Three electrons in a quartic double well, in one dimension

Three electrons (ħ = m = 1) move in the continuum on the whole line, in the potential v(x) = 0.05x⁴ − 0.4x². They have the softened Coulomb repulsion w(r) = 2/√(r² + 0.25). E is the lowest doublet, and E′ the lowest quartet.

Bounds, including those on v, orbital energies and Onsager's cost, are rounded outwards (lower ones down, upper ones up). Gaps come from the printed numbers.

Cutting the line at ±5 with Neumann conditions can only lower E, and v ≥ 21.250 outside. With one, two or three electrons out there, their repulsion dropped and the rest bounded as below, the energy is at least 0.147 + 21.250 = 21.397, −0.311 + 2 × 21.250 = 42.189 or 3 × 21.250 = 63.750. So a lower bound for |x| < 5 holds on the whole line, up to 21.397.

Inside the cuts, orbitals 1 to 5 have energies of at least −0.311, −0.174, 0.541, 1.200, 2.031. Dropping w gives E ≥ −2 × 0.311 − 0.174 = −0.796.

Onsager: w is positive definite, so the three electrons with countercharges 0.8, 0.8 and 0.8 at −2.25, 0 and 2.25 have energy ≥ 0, self-terms included. In place of their repulsion, v gains 0.8w(|x + 2.25|) + 0.8w(|x|) + 0.8w(|x − 2.25|), at a cost of ½(3 + 0.8² + 0.8² + 0.8²)w(0) + 1.28w(2.25) + 0.64w(4.5) ≤ 11.234. The new levels inside the cuts give E ≥ 2 × 3.206 + 3.313 − 11.234 = −1.509, worse than dropping w.

A preliminary trial state gives E ≤ 2.48. Bazley's inequality w ≥ P[P(w + c)⁻¹P]⁻¹P − c holds for any projection P and shift c > 0. If P keeps the orbital products with energy under the cutoff 2.48 + 3c, all others stay at or above 2.48, and a finite matrix gives the bound. Projected singly, the pairs in the orbitals (1,1,2), even or odd under exchange, would trade means for harmonic means:
pair | number | ⟨w⟩ | 1/⟨1/(w + 0.15)⟩ − 0.15
(1,1) even | 1 | 1.590 | 1.058
(1,2) odd | 1.5 | 1.539 − 0.843 ≈ 0.696 | 0.626
(1,2) even | 0.5 | 1.539 + 0.843 ≈ 2.382 | 1.924
First order is about −0.796 + 1.590 + 1.5 × 0.696 + 0.5 × 2.382 ≈ 3.029. The cutoff 2.93 keeps 33 doublets and gives 2.463. The best trial state's main configurations in the first eight orbitals have these uncertified weights.
orbitals | energy | in that matrix's lowest state | in the best trial state
(1,1,2) | −2 × 0.311 − 0.174 = −0.796 | 0.7225 | 0.7083
(1,2,3) | −0.311 − 0.174 + 0.541 = 0.056 | 0.0908 | 0.0921
(2,3,3) | −0.174 + 2 × 0.541 = 0.908 | 0.0655 | 0.0701
(1,1,4) | −2 × 0.311 + 1.200 = 0.578 | 0.0518 | 0.0504
(1,2,5) | −0.311 − 0.174 + 2.031 = 1.546 | 0.0256 | 0.0283
(1,3,4) | −0.311 + 0.541 + 1.200 = 1.430 | 0.0229 | 0.0247
(3,3,4) | 2 × 0.541 + 1.200 = 2.282 | 0.0068 | 0.0081
all others | – | 0.0141 | 0.0180

Rayleigh–Ritz with walls at ±5 gives upper bounds, and gaps are relative to w's effect, 3.27.
c | cutoff | Neumann states | lower | upper | gap | time
0.15 | 2.93 | 33 | 2.463 | 2.480 | 0.52% | 30 ms
1 | 5.48 | 81 | 2.4702 | 2.4757 | 0.17% | 30 ms
3 | 11.48 | 284 | 2.47323 | 2.47407 | 0.026% | 70 ms
7 | 23.48 | 1086 | 2.473748 | 2.473841 | 0.0028% | 0.61 s
So 2.473748 ≤ E ≤ 2.473841. The trial state has ⟨Σw⟩ ≈ 2.80 and largest natural occupations 1.697, 0.990, 0.277, 0.025.

The same method encloses the other state.
state | bound without w (inside the cuts) | main orbitals and weight | lower | upper | minus E
lowest quartet | 0.056 | (1,2,3), 91% | 2.687049 | 2.687076 | [0.213208, 0.213328]

Other repulsions give:
w | E | E′ − E
0.2/√(r² + 0.25) | [−0.41844, −0.41838] | [0.75527, 0.75534]
0.5/√(r² + 0.25) | [0.12255, 0.12273] | [0.62492, 0.62514]
1/√(r² + 0.25) | [0.96831, 0.96863] | [0.44499, 0.44538]
3/√(r² + 0.25) | [3.79485, 3.79514] | [0.10235, 0.10272]